Diamagnetism and the Landau bound combined

(a) A particle in the plane has H = Π² + V, where Π = p − A and ħ = 2m = 1. The field curl A is B = 8, and V = 4r⁴ + r². Enclose its lowest energy E₀ over all angular momenta.
(b) As in (a), with V = 4r⁴ + 2r².
(c) As in (a), with V = 4r⁴ + 3r².

Bounds are rounded outwards (lower ones down, upper ones up). Gaps and percentages come from the rounded numbers as printed.

(a) As [Π₁, Π₂] = iB, Π² − B is a square. By the diamagnetic inequality also Π² ≥ div W − W² for any radial field W, with div W = W′ + W/r. Mixing them in shares θ and 1 − θ gives H ≥ U = V + θB + (1 − θ)(div W − W²).

θ = 1 has U = 4r⁴ + r² + 8, and so E₀ ≥ 8.

θ = 0 with W = 2r has
  U = 4r⁴ + r² + (4 − 4r²) = 4r⁴ − 3r² + 4
  U − 17/5 = 4r⁴ − 3r² + 3/5 = 4(r² − 3/8)² + 3/80 ≥ 0
so E₀ ≥ 17/5 = 3.4.

θ = 9/10 with W = r² + 5r has
  U = 4r⁴ + r² + (9/10)·8 + (1/10)(−r⁴ − 10r³ − 25r² + 3r + 10) = 39r⁴/10 − r³ − 3r²/2 + 3r/10 + 41/5
  U − 259/32 = 39r⁴/10 − r³ − 3r²/2 + 3r/10 + 17/160 = (r − 1/2)²(39r²/10 + 29r/10 + 17/40) ≥ 0
so E₀ ≥ 259/32 > 8.093.

Upper bound. Take A azimuthal, of size 4r. Radial states see the potential 4r⁴ + 17r². The state ψ = e^(−ar²/2) has ⟨rⁿ⁺²⟩/⟨rⁿ⟩ = (n + 2)/(2a), and kinetic energy a. So ⟨H⟩ = a + 8/a² + 17/a, which has a minimum near a = 4.53, and a = 9/2 gives E₀ ≤ 9/2 + 32/81 + 34/9 = 1405/162 < 8.673.

So 8.093 ≤ E₀ ≤ 8.673, a gap of 7.2% of ⟨Π²⟩ (8.06). Numerically (uncertified) E₀ ≈ 8.6688. On the same scale the lower bounds 8.000, 3.400 and 8.093 miss it by 8.3%, 65% and 7.1%, and the upper by 0.052%.

(b) θ = 1 has U = 4r⁴ + 2r² + 8, and so E₀ ≥ 8.

θ = 0 with W = r² + 2r has
  U = 4r⁴ + 2r² + (−r⁴ − 4r³ − 4r² + 3r + 4) = 3r⁴ − 4r³ − 2r² + 3r + 4
  U − 63/16 = 3r⁴ − 4r³ − 2r² + 3r + 1/16 = r(r − 11/10)²(3r + 13/5) + (9/100)(r − 5/6)² + r/250 ≥ 0
so E₀ ≥ 63/16 = 3.9375.

θ = 9/10 with W = 6r has
  U = 4r⁴ + 2r² + (9/10)·8 + (1/10)(12 − 36r²) = 4r⁴ − 8r²/5 + 42/5
  U − 206/25 = 4r⁴ − 8r²/5 + 4/25 = 4(r² − 1/5)² ≥ 0
so E₀ ≥ 206/25 = 8.24.

Upper bound. Take A azimuthal, of size 4r. Radial states see the potential 4r⁴ + 18r². The state ψ = e^(−ar²/2) has ⟨rⁿ⁺²⟩/⟨rⁿ⟩ = (n + 2)/(2a), and kinetic energy a. So ⟨H⟩ = a + 8/a² + 18/a, which has a minimum near a = 4.63, and a = 9/2 gives E₀ ≤ 9/2 + 32/81 + 4 = 1441/162 < 8.8951.

So 8.2400 ≤ E₀ ≤ 8.8951, a gap of 8.1% of ⟨Π²⟩ (8.09). Numerically (uncertified) E₀ ≈ 8.88743. On the same scale the lower bounds 8.0000, 3.9375 and 8.2400 miss it by 11%, 61% and 8.0%, and the upper by 0.095%.

(c) θ = 1 has U = 4r⁴ + 3r² + 8, and so E₀ ≥ 8.

θ = 0 with W = r²/2 + 5r/2 has
  U = 4r⁴ + 3r² + (−r⁴/4 − 5r³/2 − 25r²/4 + 3r/2 + 5) = 15r⁴/4 − 5r³/2 − 13r²/4 + 3r/2 + 5
  U − 21/5 = 15r⁴/4 − 5r³/2 − 13r²/4 + 3r/2 + 4/5 = r(r − 5/6)²(15r/4 + 15/4) + (19/48)(r − 53/38)² + 547/18240 ≥ 0
so E₀ ≥ 21/5 = 4.2.

θ = 9/10 with W = 2r² + 6r has
  U = 4r⁴ + 3r² + (9/10)·8 + (1/10)(−4r⁴ − 24r³ − 36r² + 6r + 12) = 18r⁴/5 − 12r³/5 − 3r²/5 + 3r/5 + 42/5
  U − 42/5 = 18r⁴/5 − 12r³/5 − 3r²/5 + 3r/5 = r(r − 1/2)²(18r/5 + 21/20) + (3/20)r(r − 3/2)² ≥ 0
so E₀ ≥ 42/5 = 8.4.

Upper bound. Take A azimuthal, of size 4r. Radial states see the potential 4r⁴ + 19r². The state ψ = e^(−ar²/2) has ⟨rⁿ⁺²⟩/⟨rⁿ⟩ = (n + 2)/(2a), and kinetic energy a. So ⟨H⟩ = a + 8/a² + 19/a, which has a minimum near a = 4.73, and a = 5 gives E₀ ≤ 5 + 8/25 + 19/5 = 228/25 = 9.12.

So 8.40 ≤ E₀ ≤ 9.12, a gap of 8.9% of ⟨Π²⟩ (8.11). Numerically (uncertified) E₀ ≈ 9.101. On the same scale the lower bounds 8.00, 4.20 and 8.40 miss it by 14%, 60% and 8.6%, and the upper by 0.23%.